Lowest level of a quantum-well structure with 500 meV barriers

In this cross-section the outer rectangles reach to infinity. The inner columns are 6, 5 and 3 nm wide, and the inner rows, from the top, 6, 8 and 5 nm high.

  1    2    3    4    5
  6   [7]  [8]   9   10
 11   12  [13] [14]  15
 16  [17] [18] [19]  20
 21   22  [23]  24   25

Brackets mark the well material, with V = 0 and effective mass m = 0.04. Elsewhere V = 500 meV and m = 0.08. Bound the lowest level E of −∇·c∇ + V in the plane, where c = (38.1/m) meV·nm², and its binding energy below the continuum of the quantum wells. Then bound the probabilities of some well-occupied rectangles.

Bounds, including those on the binding energy and probabilities, are rounded outwards (lower ones down, upper ones up). Gaps, binding energies and the probabilities' ranges come from the printed bounds.

In meV and nm, c = 952.5 in the well and 476.3 outside. Motion along any one column or row costs at least that line's one-dimensional lowest level ε.

line | well widths | ε ≥
column 1, 6, 11, 16, 21 | no well | 500
column 2, 7, 12, 17, 22 | 6 nm and 5 nm | 97.8
column 3, 8, 13, 18, 23 | unbounded | 0
column 4, 9, 14, 19, 24 | 13 nm | 33
column 5, 10, 15, 20, 25 | no well | 500
row 1, 2, 3, 4, 5 | no well | 500
row 6, 7, 8, 9, 10 | 11 nm | 42.6
row 11, 12, 13, 14, 15 | 8 nm | 67.1
row 16, 17, 18, 19, 20 | 14 nm | 29.4
row 21, 22, 23, 24, 25 | 5 nm | 121.8

The outermost lines put the continuum's edge between 121.880 and 121.881. With ε as the potential along the other axis, and the smaller c throughout, the adiabatic bound is E ≥ 42.6 by columns and 61.1 by rows. Hard walls around an 8×13 nm rectangle give E ≤ 952.5×233π²/10816 ≤ 202.6, too high to show binding.

Hersch's method gives each shared border its own number p, and adds p∫ψ² over that border to the energy on one side and −p∫ψ² on the other, which changes nothing in total. Each rectangle then separates into intervals with these Robin coefficients at their ends (c∂ψ/∂n + pψ = 0), and E is at least the lowest rectangle's level. The table gives each interval's two coefficients and its ground state, with rounded constants and coordinates measured within the rectangle, and adds up the exact levels, each rounded down.

rectangle | x ends: ground state | y ends: ground state | level ≥
1 | (open, −325): exp(0.682x) | (−310, open): exp(−0.651y) | 500 − 221.8 − 201.8 = 76.4
2 | (325, −5): sin(0.205x + 0.29) | (−460, open): exp(−0.966y) | 500 + 19.9 − 444.4 = 75.5
3 | (5, 430): sin(0.265(5−x) + 0.29) | (−465, open): exp(−0.976y) | 500 + 33.4 − 454.1 = 79.3
4 | (−430, 420): cosh(0.903(3−x) + 2.2) | (−120, open): exp(−0.252y) | 500 − 388.4 − 30.3 = 81.3
5 | (−420, open): exp(−0.882x) | (−160, open): exp(−0.336y) | 500 − 370.4 − 53.8 = 75.8
6 | (open, −480): exp(1.01x) | (445, 310): sin(0.373y + 0.38) | 500 − 483.8 + 66.4 = 82.6
7 | (480, −125): sinh(0.0480x + 0.096) | (230, 460): sin(0.288(6−y) + 0.54) | −2.2 + 79.1 = 76.9
8 | (125, 335): cos(0.272x − 0.45) | (−105, 465): sin(0.0721(6−y) + 0.15) | 70.5 + 4.9 = 75.4
9 | (−335, 290): cosh(0.705(3−x) + 1.3) | (−295, 120): cosh(0.620(6−y) + 0.43) | 500 − 236.7 − 183.0 = 80.3
10 | (−290, open): exp(−0.609x) | (−340, 160): cosh(0.714(6−y) + 0.51) | 500 − 176.6 − 242.8 = 80.6
11 | (open, −50): exp(0.105x) | (−445, −445): cosh(0.935y − 3.7) | 500 − 5.3 − 416.8 = 77.9
12 | (50, −375): cosh(0.787x + 0.13) | (−245, −230): cosh(0.521(8−y) − 1.6) | 500 − 295.4 − 129.3 = 75.3
13 | (375, 100): cos(0.269x − 0.97) | (−20, 105): cos(0.0842y + 0.24) | 68.8 + 6.7 = 75.5
14 | (−100, 455): sin(0.231(3−x) + 0.45) | (30, 295): sin(0.161(8−y) + 0.48) | 50.9 + 24.6 = 75.5
15 | (−455, open): exp(−0.955x) | (15, 340): sin(0.186(8−y) + 0.25) | 500 − 434.7 + 16.4 = 81.7
16 | (open, −495): exp(1.04x) | (440, 445): sin(0.448(5−y) + 0.45) | 500 − 514.5 + 95.7 = 81.2
17 | (495, −150): sinh(0.112x + 0.22) | (310, 245): cos(0.304y − 0.82) | −12.1 + 88.1 = 76.0
18 | (150, 105): cos(0.218x − 0.62) | (165, 20): cos(0.178y − 0.77) | 45.4 + 30.1 = 75.5
19 | (−105, 460): sin(0.226(3−x) + 0.44) | (265, −30): sin(0.168y + 0.54) | 48.8 + 26.9 = 75.7
20 | (−460, open): exp(−0.966x) | (355, −15): sin(0.227y + 0.30) | 500 − 444.4 + 24.6 = 80.2
21 | (open, −70): exp(0.147x) | (open, −440): exp(0.924y) | 500 − 10.3 − 406.6 = 83.1
22 | (70, −325): cosh(0.683x + 0.22) | (open, −310): exp(0.651y) | 500 − 222.0 − 201.8 = 76.2
23 | (325, 360): cos(0.331x − 0.80) | (open, −165): exp(0.173y) | 104.1 − 28.6 = 75.5
24 | (−360, 275): cosh(0.758(3−x) + 1.0) | (open, −265): exp(0.556y) | 500 − 273.7 − 147.5 = 78.8
25 | (−275, open): exp(−0.577x) | (open, −355): exp(0.745y) | 500 − 158.8 − 264.7 = 76.5

Hence E ≥ 75.3, set by rectangle 12. Subdividing tightens this. Each row below uses the optimal p on its grid for the lower bound, and Rayleigh–Ritz with piecewise biquadratic functions for the upper one. Those end in exponential tails.

parts per inner side | per open side | numbers p | lower | upper | gap/binding | time
1 | 1 | 40 | 75.79 | 83.55 | 18% | 7 ms
2 | 2 | 180 | 77.79 | 80.11 | 5.5% | 20 ms
4 | 4 | 760 | 78.95 | 79.55 | 1.4% | 0.1 s
8 | 8 | 3120 | 79.31 | 79.47 | 0.38% | 0.6 s
16 | 17 | 13284 | 79.417 | 79.456 | 0.092% | 4.9 s

It binds by 42.424 to 42.464 meV (the table divides by the first), where the adiabatic bound allows 60.8 and the certificate 46.6.

Add a potential ±v where the ground state has probability P. As a trial state it gives E(±v) ≤ E ± vP, so with E ≤ 79.456, Hersch's lower bounds on E(+v) and E(−v) confine P.

place | v | E(+v) ≥ | E(−v) ≥ | proved range of P | best trial state
13 | 5 | 80.856 | 77.706 | 28.0% to 35.0% | 31.5%
18 | 5 | 80.451 | 78.124 | 19.9% to 26.7% | 23.3%
14 | 5 | 79.935 | 78.671 | 9.5% to 15.7% | 12.6%
19 | 5 | 79.682 | 78.935 | 4.5% to 10.5% | 7.5%
the barrier | 5 | 79.564 | 79.062 | 2.1% to 7.9% | 5.1%